Young-diagram inequalities for the SU(3) ladder with unequal diagonals

For each n ∈ ℤ, the sites aₙ and bₙ have three states (colours), P swaps two sites, and

H = Σₙ [2 [P(aₙ, aₙ₊₁) + P(bₙ, bₙ₊₁)] − 3 P(aₙ, bₙ) + P(aₙ, bₙ₊₁) + 4 P(bₙ, aₙ₊₁)].

Bound the ground-state energy per cell, e, in exact rationals.

Bounds and percentage ranges are rounded outwards (lower ends down, upper ends up), but values after ≈ are rounded to the nearest. The gap and percentages come from the printed bounds.

Averaged over n, let x = ⟨P(aₙ, aₙ₊₁) + P(bₙ, bₙ₊₁)⟩/2, y = ⟨P(aₙ, bₙ)⟩, z = ⟨P(aₙ, bₙ₊₁)⟩ and u = ⟨P(bₙ, aₙ₊₁)⟩, so that e = 4x − 3y + z + 4u. A block here is two groups of sites, with one coupling inside each and one between them. The sum P(A) of all swaps in a group equals Σ(column − row) over the boxes of its Young diagram, which has at most three rows and is written by row lengths. The swaps across are P(A; B) = P(A ∪ B) − P(A) − P(B), and α⊗β → γ gives the diagrams of A, B and A ∪ B. A block's lowest level, averaged over its images under the lattice's symmetries, is a linear inequality on the means, and a linear program combines these.

Single bonds give x ≥ −1, y ≤ 1, z ≥ −1 and u ≥ −1, so e ≥ −4 − 3 − 1 − 4 = −12.

Blocks of three sites:
- 2P(a₁, b₁; a₂) − P(a₁, b₁) is least for [11]⊗[1] → [111], at 2(−3 + 1) − (−1) = −3, tied with [2]⊗[1] → [21], so 2x − y + 2u ≥ −3 (the last optimum had −5).
Then e = 2(2x − y + 2u) − y + z ≥ −6 − 1 − 1 = −8. An optimal point is x = 0, y = 1, z = −1, u = −1. Such blocks of four, five or six gain nothing in x, y, z and u alone.

Bring in the uncoupled p = ⟨P(aₙ, aₙ₊₂) + P(bₙ, bₙ₊₂)⟩/2, which must cancel in the end:
- 2P(a₁, b₁; b₂) − P(a₁, b₁) is least for [11]⊗[1] → [111], at 2(−3 + 1) − (−1) = −3, tied with [2]⊗[1] → [21], so 2x − y + 2z ≥ −3.
- P(a₁, b₁, a₃, b₃, a₄; a₂) is least for [32]⊗[1] → [321], at 0 − 2 = −2, tied with [41]⊗[1] → [411], so 2x + z + u + p ≥ −2.
- 2P(a₁, a₃; b₂) − P(a₁, a₃) is least for [11]⊗[1] → [111], at 2(−3 + 1) − (−1) = −3, tied with [2]⊗[1] → [21], so 2z + 2u − p ≥ −3.
Then e = (1/8)(2x − y + 2z) + (13/8)(2x − y + 2u) + (1/4)(2x + z + u + p) − (5/4)y + (1/4)(2z + 2u − p) ≥ −3/8 − 39/8 − 1/2 − 5/4 − 3/4 = −31/4 = −7.75. An optimal point is x = −1/4, y = 1, z = −3/4, u = −3/4, p = 0.

Bring in the uncoupled q = ⟨P(bₙ, aₙ₊₂)⟩, which must cancel in the end:
- 3P(a₁, b₁, a₃; a₂, b₂) − P(a₁, b₁, a₃) is least for [21]⊗[2] → [221], at 3(−2 − 0 − 1) − 0 = −9, tied with [3]⊗[11] → [311] and [3]⊗[2] → [32], so 9x − y + 3z + 6u − p − q ≥ −9.
- P(a₁, b₁, a₃, b₃, a₄; b₂) is least for [32]⊗[1] → [321], at 0 − 2 = −2, tied with [41]⊗[1] → [411], so 2x + z + u + q ≥ −2.
- P(b₁, a₄; a₂, b₃) is least for [11]⊗[2] → [211], at −2 + 1 − 1 = −2, tied with [2]⊗[11] → [211] and [2]⊗[2] → [22], so u + p ≥ −1.
Then e = (1/6)(9x − y + 3z + 6u − p − q) + (13/12)(2x − y + 2u) + (1/6)(2x + z + u + q) − (7/4)y + (1/6)(2z + 2u − p) + (1/3)(u + p) ≥ −3/2 − 13/4 − 1/3 − 7/4 − 1/2 − 1/3 = −23/3 ≈ −7.6667. An optimal point is x = −1/9, y = 1, z = −2/3, u = −8/9, p = −1/9, q = −2/9.

All two-group blocks of up to six among seven consecutive sites (ordered a₁, b₁, a₂, …), with 9 unknowns, give e ≥ −84/11 ≈ −7.6364 from 6 inequalities, a separate certificate that is not printed. The uncoupled p and q were picked with hindsight, by trying subsets of the means in this program's certificate.

From above, take products of antisymmetrized blocks. A swap is −1 inside one, and between blocks its mean is the chance of equal colours. Periods of 1, 2, 3 and 4 cells were searched.
- Single sites, repeated every two cells: give colour 1 to a₁, b₁ and colour 2 to a₂, b₂. Then x = 0, y = 1, z = 0 and u = 0, so e ≤ −3.
- Pairs, repeated every three cells: antisymmetrize b₁a₂ in colours {1, 2}, b₂a₃ in colours {2, 3} and b₃a₄ in colours {1, 3}. Then x = 1/4, y = 1/4, z = 1/4 and u = −1, so e ≤ −7/2 = −3.5.
- Up to three sites: nothing lower was found.

Numerically, weighted clusters of 9 sites certify e ≥ −6.739 (3 s), and a matrix-product state of bond dimension 32 certifies e ≤ −6.407 (3 s). The gap between the rational bounds −84/11 (from all two-group blocks) and −7/2 is 4.14, about 49% of the best upper bound's depth below the infinite-temperature energy of 2. By the numerical bounds, the rational lower bound's own error is 21 to 30% of that gap.

The matrix-product state has x = −0.2739, y = 0.9681, z = −0.2605, u = −0.5367, p = 0.1243 and q = 0.0181 (uncertified). Its excess over −23/3, which includes its own error, is the sum of each inequality's slack times its multiplier:

inequality | slack | multiplier | product
9x − y + 3z + 6u − p − q ≥ −9 | 1.4227 | 1/6 | 0.2371
2x − y + 2u ≥ −3 | 0.4107 | 13/12 | 0.4449
2x + z + u + q ≥ −2 | 0.6731 | 1/6 | 0.1122
y ≤ 1 | 0.0319 | 7/4 | 0.0558
2z + 2u − p ≥ −3 | 1.2813 | 1/6 | 0.2136
u + p ≥ −1 | 0.5876 | 1/3 | 0.1959

These products, from the rounded means, add up to 1.2595.

With coupling J on the u bonds, e = 4x − 3y + z + Ju. Leaving out the uncoupled pairs, the inequalities above give:

J | optimal x, y, z, u | e ≥
0 to 3 | −1, 1, 0, 0 | −7
3 to 12 | 0, 1, −1, −1 | −4 − J